A sum of squares for an Anderson impurity model on the complete bipartite graph of 2 + 3 sites

The operator cᵢσ removes an electron of spin σ, with nᵢσ = c†ᵢσcᵢσ and nᵢ = nᵢ↑ + nᵢ↓. Summing over both spins, over all sites and over the bonds 1–3, 1–4, 1–5, 2–3, 2–4, 2–5, H = −Σ t(c†ᵢσcⱼσ + h.c.) + Σ U nᵢ↑nᵢ↓ + Σ ε nᵢ. There are N particles. Enclose the lowest eigenvalue E₀ for
  (a) t = 1; U = 6 on site 1 and 0 elsewhere; ε = −1 on site 1 and 0 elsewhere; N = 6
  (b) t = 1; U = 4 on site 1 and 0 elsewhere; ε = −4 on site 1 and 0 elsewhere; N = 4

Bounds are rounded outwards (lower ones down, upper ones up). Unless stated otherwise, percentages come from the rounded numbers as printed.

(a) The aim is to write the energy as a constant plus squares A†A, whose means cannot be negative. H is unchanged by complex conjugation, ↑ ↔ ↓ and the site permutations (3 4 5) and (3 4). Average the ground state over the group that these generate, and write ≃ between operators that then have equal means. Then H ≃ −2n₁↑ − 12c†₁↑c₃↑ − 12c†₂↑c₃↑ + 6n₁↑n₁↓. Take
  A₁ = 6c₁↑ + 6c₂↑ − 5c₃↑ − 5c₄↑ − 5c₅↑ − n₁↓c₁↑
    A₁†A₁ = 36n₁↑ + 36n₂↑ + 25n₃↑ + 25n₄↑ + 25n₅↑ − 11n₁↑n₁↓ + (36c†₁↑c₂↑ − 30c†₁↑c₃↑ − 30c†₁↑c₄↑ − 30c†₁↑c₅↑ − 30c†₂↑c₃↑ − 30c†₂↑c₄↑ − 30c†₂↑c₅↑ + 25c†₃↑c₄↑ + 25c†₃↑c₅↑ + 25c†₄↑c₅↑ − 6n₁↓c†₁↑c₂↑ + 5n₁↓c†₁↑c₃↑ + 5n₁↓c†₁↑c₄↑ + 5n₁↓c†₁↑c₅↑ + h.c.) ≃ 36n₁↑ + 36n₂↑ + 75n₃↑ + 72c†₁↑c₂↑ − 180c†₁↑c₃↑ − 180c†₂↑c₃↑ + 150c†₃↑c₄↑ − 11n₁↑n₁↓ − 12n₁↑c†₁↓c₂↓ + 30n₁↑c†₁↓c₃↓
  A₂ = 6c†₁↑ + 6c†₂↑ + 5c†₃↑ + 5c†₄↑ + 5c†₅↑ − n₁↓c†₁↑
    A₂†A₂ = 147 − 36n₁↑ − 11n₁↓ − 36n₂↑ − 25n₃↑ − 25n₄↑ − 25n₅↑ + 11n₁↑n₁↓ − (36c†₁↑c₂↑ + 30c†₁↑c₃↑ + 30c†₁↑c₄↑ + 30c†₁↑c₅↑ + 30c†₂↑c₃↑ + 30c†₂↑c₄↑ + 30c†₂↑c₅↑ + 25c†₃↑c₄↑ + 25c†₃↑c₅↑ + 25c†₄↑c₅↑ − 6n₁↓c†₁↑c₂↑ − 5n₁↓c†₁↑c₃↑ − 5n₁↓c†₁↑c₄↑ − 5n₁↓c†₁↑c₅↑ + h.c.) ≃ 147 − 47n₁↑ − 36n₂↑ − 75n₃↑ − 72c†₁↑c₂↑ − 180c†₁↑c₃↑ − 180c†₂↑c₃↑ − 150c†₃↑c₄↑ + 11n₁↑n₁↓ + 12n₁↑c†₁↓c₂↓ + 30n₁↑c†₁↓c₃↓
  A₃ = c†₁↑ − n₁↓c†₁↑
    A₃†A₃ = 1 − n₁↑ − n₁↓ + n₁↑n₁↓ ≃ 1 − 2n₁↑ + n₁↑n₁↓
  A₄ = c†₁↑c₃↑ − 5n₁↑n₁↓
    A₄†A₄ = n₃↑ + 25n₁↑n₁↓ − n₁↑n₃↑ − (5n₁↓c†₁↑c₃↑ + h.c.) ≃ n₃↑ + 25n₁↑n₁↓ − n₁↑n₃↑ − 10n₁↑c†₁↓c₃↓
  (Σn − 6) ≃ −6 + 2n₁↑ + 2n₂↑ + 6n₃↑, whose mean is 0
Let W = A₁†A₁ + A₂†A₂ + 24A₃†A₃ + 6A₄†A₄ − (Σn − 6), and compare it with the energy term by term:
operator | coefficient in W | in 30H
c†₁↑c₃↑ | −180 − 180 = −360 | −360
c†₂↑c₃↑ | −180 − 180 = −360 | −360
n₁↑n₁↓ | −11 + 11 + 24 + 6·25 = 174 | 180
n₁↑ | 36 − 47 + 24·(−2) − 2 = −61 | −60
c†₁↑c₂↑ | 72 − 72 = 0 | 0
n₂↑ | 36 − 36 − 2 = −2 | 0
n₁↑c†₁↓c₂↓ | −12 + 12 = 0 | 0
n₃↑ | 75 − 75 + 6 − 6 = 0 | 0
c†₃↑c₄↑ | 150 − 150 = 0 | 0
n₁↑c†₁↓c₃↓ | 30 + 30 + 6·(−10) = 0 | 0
n₁↑n₃↑ | 6·(−1) = −6 | 0
1 | 147 + 24 + 6 = 177 | 0
So 30H ≃ W − 177 + n₁↑ + 2n₂↑ + 6n₁↑n₁↓ + 6n₁↑n₃↑. As ⟨W⟩ ≥ 0 and products of n's have means in [0, 1] and the other terms in [−½, ½], E₀ ≥ −59/10 = −5.9.

For an upper bound, take the product (unnormalized; a ket lists its sites' occupations 0, ↑, ↓ or 2, and its own creation operators stand in the order of those sites, ↑ before ↓):
  |20⟩ + 3|↑↓⟩ − 3|↓↑⟩ + 3|02⟩ on sites 1 and 5, with ⟨c†₁↑c₅↑⟩ = ⟨c†₁↓c₅↓⟩ = 3/7, ⟨n₁↑n₁↓⟩ = 1/28, ⟨n₁↑⟩ = ⟨n₁↓⟩ = 5/14
  2|220⟩ − 2|2↑↓⟩ + 2|2↓↑⟩ + 2|202⟩ + 3|↑2↓⟩ + 3|↑↓2⟩ − 3|↓2↑⟩ − 3|↓↑2⟩ + 4|022⟩ on sites 2, 3 and 4, with ⟨c†₂↑c₃↑⟩ = ⟨c†₂↓c₃↓⟩ = ⟨c†₂↑c₄↑⟩ = ⟨c†₂↓c₄↓⟩ = 6/17
The blocks are created one after another. Between two of them, hopping has mean 0, and densities are independent. This gives −4·(3/7) − 8·(6/17) = −540/119 from the hopping, 6·(1/28) = 3/14 from the interaction and −2·(5/14) = −5/7 from the site terms. So ⟨H⟩ = −1199/238 ≤ −5.0378.

Hence −5.9 ≤ E₀ ≤ −5.0378, a gap of 19% of the energy that the trial state gains by hopping (4.538). Numerically (uncertified) E₀ ≈ −5.2966, so the lower bound has 70% of the slack. Of the unrounded lower bound's slack in the ground state, in shares rounded to add up, the squares in turn hold 12%, 21%, 22%, 27%, and the leftover terms 18%, on average over the degenerate ground states.

(b) Average as before. Then H ≃ −8n₁↑ − 12c†₁↑c₃↑ − 12c†₂↑c₃↑ + 4n₁↑n₁↓. Take
  A₁ = 4c₁↑ + 7c₂↑ − 6c₃↑ − 6c₄↑ − 6c₅↑ + 2n₁↓c₁↑
    A₁†A₁ = 16n₁↑ + 49n₂↑ + 36n₃↑ + 36n₄↑ + 36n₅↑ + 20n₁↑n₁↓ + (28c†₁↑c₂↑ − 24c†₁↑c₃↑ − 24c†₁↑c₄↑ − 24c†₁↑c₅↑ − 42c†₂↑c₃↑ − 42c†₂↑c₄↑ − 42c†₂↑c₅↑ + 36c†₃↑c₄↑ + 36c†₃↑c₅↑ + 36c†₄↑c₅↑ + 14n₁↓c†₁↑c₂↑ − 12n₁↓c†₁↑c₃↑ − 12n₁↓c†₁↑c₄↑ − 12n₁↓c†₁↑c₅↑ + h.c.) ≃ 16n₁↑ + 49n₂↑ + 108n₃↑ + 56c†₁↑c₂↑ − 144c†₁↑c₃↑ − 252c†₂↑c₃↑ + 216c†₃↑c₄↑ + 20n₁↑n₁↓ + 28n₁↑c†₁↓c₂↓ − 72n₁↑c†₁↓c₃↓
  A₂ = 3c†₂↑ + 2c†₃↑ + 2c†₄↑ + 2c†₅↑ + 2n₁↓c†₁↑
    A₂†A₂ = 21 + 4n₁↓ − 9n₂↑ − 4n₃↑ − 4n₄↑ − 4n₅↑ − 4n₁↑n₁↓ − (6c†₂↑c₃↑ + 6c†₂↑c₄↑ + 6c†₂↑c₅↑ + 4c†₃↑c₄↑ + 4c†₃↑c₅↑ + 4c†₄↑c₅↑ + 6n₁↓c†₁↑c₂↑ + 4n₁↓c†₁↑c₃↑ + 4n₁↓c†₁↑c₄↑ + 4n₁↓c†₁↑c₅↑ + h.c.) ≃ 21 + 4n₁↑ − 9n₂↑ − 12n₃↑ − 36c†₂↑c₃↑ − 24c†₃↑c₄↑ − 4n₁↑n₁↓ − 12n₁↑c†₁↓c₂↓ − 24n₁↑c†₁↓c₃↓
  A₃ = 7c†₁↑ + c†₂↑ + 2c†₃↑ + 2c†₄↑ + 2c†₅↑ − 4n₁↓c†₁↑
    A₃†A₃ = 62 − 49n₁↑ − 40n₁↓ − n₂↑ − 4n₃↑ − 4n₄↑ − 4n₅↑ + 40n₁↑n₁↓ − (7c†₁↑c₂↑ + 14c†₁↑c₃↑ + 14c†₁↑c₄↑ + 14c†₁↑c₅↑ + 2c†₂↑c₃↑ + 2c†₂↑c₄↑ + 2c†₂↑c₅↑ + 4c†₃↑c₄↑ + 4c†₃↑c₅↑ + 4c†₄↑c₅↑ − 4n₁↓c†₁↑c₂↑ − 8n₁↓c†₁↑c₃↑ − 8n₁↓c†₁↑c₄↑ − 8n₁↓c†₁↑c₅↑ + h.c.) ≃ 62 − 89n₁↑ − n₂↑ − 12n₃↑ − 14c†₁↑c₂↑ − 84c†₁↑c₃↑ − 12c†₂↑c₃↑ − 24c†₃↑c₄↑ + 40n₁↑n₁↓ + 8n₁↑c†₁↓c₂↓ + 48n₁↑c†₁↓c₃↓
Let W = A₁†A₁ + 5A₂†A₂ + 4A₃†A₃:
operator | in W | in 40H
c†₁↑c₃↑ | −144 + 4·(−84) = −480 | −480
c†₂↑c₃↑ | −252 + 5·(−36) + 4·(−12) = −480 | −480
n₁↑n₁↓ | 20 + 5·(−4) + 4·40 = 160 | 160
n₁↑ | 16 + 5·4 + 4·(−89) = −320 | −320
c†₁↑c₂↑ | 56 + 4·(−14) = 0 | 0
n₂↑ | 49 + 5·(−9) + 4·(−1) = 0 | 0
n₁↑c†₁↓c₂↓ | 28 + 5·(−12) + 4·8 = 0 | 0
n₃↑ | 108 + 5·(−12) + 4·(−12) = 0 | 0
c†₃↑c₄↑ | 216 + 5·(−24) + 4·(−24) = 0 | 0
n₁↑c†₁↓c₃↓ | −72 + 5·(−24) + 4·48 = 0 | 0
1 | 5·21 + 4·62 = 353 | 0
So 40H ≃ W − 353. As ⟨W⟩ ≥ 0, E₀ ≥ −8.825.

For an upper bound, fill the orthogonal orbitals (3, 3, 2, 2, 2) and (1, −1, 0, 0, 0) with both spins. Then γᵢⱼ = ⟨c†ᵢcⱼ⟩ for one spin is the sum of vᵢvⱼ/|v|² over the orbitals v, so γ₁₁ = γ₂₂ = 4/5, γ₃₃ = γ₄₄ = γ₅₅ = 2/15, γ₁₃ = γ₁₄ = γ₁₅ = γ₂₃ = γ₂₄ = γ₂₅ = 1/5. By Wick's theorem, ⟨nᵢnⱼ⟩ = γᵢᵢγⱼⱼ − γᵢⱼ², without the last term for opposite spins, so ⟨n₁↑n₁↓⟩ = 16/25. This gives −24·(1/5) = −24/5 from the hopping, 4·(16/25) = 64/25 from the interaction and −8·(4/5) = −32/5 from the site terms. So ⟨H⟩ = −8.64.

Hence −8.825 ≤ E₀ ≤ −8.64, a gap of 3.9% of the energy that the trial state gains by hopping (4.8). Numerically E₀ ≈ −8.7681, so the upper bound has 69% of the slack. The squares hold 27%, 29%, 44%.